Bottom of the lowest band, from local energies, in a hexagonal lattice with space group P3c1

A particle in the infinite continuum has H = −∇² + V, where

V = C₁ + 1.5 C₂
C₁ = sin(x + 2z) − sin(y − 2z) − sin(x − y − 2z)
C₂ = [sin(2x − y) − sin(x − 2y) − sin(x + y)] sin z

The coordinates are the phases bᵢ·r of the cell's reciprocal basis, so ∇² = ∂x² + ∂x∂y + ∂y² + 0.5∂z², with energies in units of ħ²b₁²/2m. Reciprocal vectors G = (h, j, l) have integer entries, and |G|² = h² + hj + j² + 0.5l². Bound the least energy E₀, which is measured from V's mean.

Bounds are rounded outwards (lower ones down, upper ones up). Percentages come from the printed numbers.

Term by term V ≥ −(1×3 + 1.5×3) = −7.5, and subdividing the cell proves V ≥ v = −4.11. To improve on E₀ ≥ −4.11, write H = (∇ + ∇S)†·(∇ + ∇S) + ε, with S real and periodic. Here ε = V + ∇²S − |∇S|² is the local energy of exp(−S). The first term is nonnegative and annihilates exp(−S), so min ε ≤ E₀ ≤ max ε (Barta).

Build S from C₁ and C₂. Each symmetrized wave C below has −∇²C = tC, so its coefficient in ∇Cᵢ·∇Cⱼ is that in CᵢCⱼ times (tᵢ + tⱼ − t)/2.

wave | t | size at most
C₁ | 3 | 3
C₂ | 3.5 | 3
C₃ = cos 2z | 2 | 1
C₄ = cos(2x − y) + cos(x − 2y) + cos(x + y) | 3 | 3
C₅ = [cos(2x − y) + cos(x − 2y) + cos(x + y)] cos 2z | 5 | 3
C₆ = sin(3x − 2y − z) + sin(3x − y + z) − sin(2x − 3y − z) − sin(2x + y + z) − sin(x − 3y + z) − sin(x + 2y − z) | 7.5 | 6
C₇ = cos 3x + cos 3y + cos(3x − 3y) | 9 | 3
C₈ = cos(x − 4z) + cos(y + 4z) + cos(x − y + 4z) | 9 | 3
C₉ = cos(3x + 2z) + cos(3y − 2z) + cos(3x − 3y − 2z) | 11 | 3
C₁₀ = cos(3x − 2z) + cos(3y + 2z) + cos(3x − 3y + 2z) | 11 | 3
C₁₁ = sin(3x − 2y − 3z) + sin(3x − y + 3z) − sin(2x − 3y − 3z) − sin(2x + y + 3z) − sin(x − 3y + 3z) − sin(x + 2y − 3z) | 11.5 | 6
C₁₂ = cos(4x − 2y) + cos(2x − 4y) + cos(2x + 2y) | 12 | 3
C₁₃ = cos(2x + 4z) + cos(2y − 4z) + cos(2x − 2y − 4z) | 12 | 3
C₁₄ = [cos(4x − 2y) + cos(2x − 4y) + cos(2x + 2y)] cos 2z | 14 | 3

C₁² = 3/2 + C₄ − C₈ − (1/2) C₁₃, so |∇C₁|² = 9/2 + (3/2) C₄ + (3/2) C₈ + (3/2) C₁₃
C₁C₂ = (1/4) C₆ − (1/4) C₁₁, so ∇C₁·∇C₂ = −(1/8) C₆ + (5/8) C₁₁
C₂² = 3/4 − (3/4) C₃ − (1/2) C₄ + (1/2) C₅ + (1/2) C₇ − (1/4) C₉ − (1/4) C₁₀ − (1/4) C₁₂ + (1/4) C₁₄, so |∇C₂|² = 21/8 − (15/8) C₃ − C₄ + (1/2) C₅ − (1/2) C₇ + (1/2) C₉ + (1/2) C₁₀ + (5/8) C₁₂ − (7/8) C₁₄

For S = s₁C₁ + s₂C₂, ε has mean −4.5 s₁² − 2.625 s₂², and its terms include C₁ times 1 − 3 s₁ and C₂ times 1.5 − 3.5 s₂.

The coefficients 1/3 and 3/7 would make ∇²S cancel V. Tuned for a term-by-term estimate, S = 0.23 C₁ + 0.28 C₂ gives
ε = −0.44385 + 0.31 C₁ + 0.52 C₂ + 0.147 C₃ − 0.00095 C₄ − 0.0392 C₅ + 0.0161 C₆ + 0.0392 C₇ − 0.07935 C₈ − 0.0392 C₉ − 0.0392 C₁₀ − 0.0805 C₁₁ − 0.049 C₁₂ − 0.07935 C₁₃ + 0.0686 C₁₄.
The waves add up to at most 4.5188 in size, so E₀ ≥ −4.963, which is no better than v.

Tuned for the true minimum, S = 0.2 C₁ + 0.29 C₂ gives
ε = −0.4007625 + 0.4 C₁ + 0.485 C₂ + 0.1576875 C₃ + 0.0241 C₄ − 0.04205 C₅ + 0.0145 C₆ + 0.04205 C₇ − 0.06 C₈ − 0.04205 C₉ − 0.04205 C₁₀ − 0.0725 C₁₁ − 0.0525625 C₁₂ − 0.06 C₁₃ + 0.0735875 C₁₄.
Subdivision proves −1.618 ≤ ε ≤ 1.37 everywhere.

Since min ε is concave in S, it can be maximized numerically, and then proved by subdivision. The listed waves join S in order of their terms' sizes in the last ε above. The shortfall is measured from the upper end of −0.882 ≤ E₀ ≤ −0.881, which Ritz's method and a Schur complement give in 473 fully symmetric functions (the ground state is positive, so it has that symmetry).

waves in S | rounded coefficients of C₁, C₂ | E₀ ≥ | relative shortfall | time
C₁ and C₂ | 0.19, 0.29 | −1.618 | 84% | 0.2 s
+ C₁₁, C₁₄ | 0.22, 0.31 | −1.426 | 62% | 1.5 s
+ C₃, C₈, C₁₃ | 0.27, 0.32 | −1.304 | 48% | 2.4 s
+ C₄, C₅, C₆, C₇, C₉, C₁₀, C₁₂ | 0.26, 0.36 | −1.086 | 23% | 0.7 s
+ 14 more from the previous row's ε | 0.26, 0.37 | −1.022 | 16% | 1.3 s

Add one wave to C₁ and C₂ and optimize again, for six of the twelve others. C₃ with a rounded coefficient of 0.099 gives E₀ ≥ −1.479 (removing 19% of the shortfall), C₈ with 0.0089 gives −1.576 (5.7%), C₁₂ with −0.010 gives −1.399 (30%), C₁₃ with −0.0032 gives −1.561 (7.7%) and C₁₄ with 0.0066 gives −1.426 (26%). C₁₁ removes little or nothing.

Second-order perturbation theory gives −1²×(3/2)/3 − 1.5²×(3/4)/3.5 ≈ −0.9821, which is provably too low, by about 11% of |E₀|.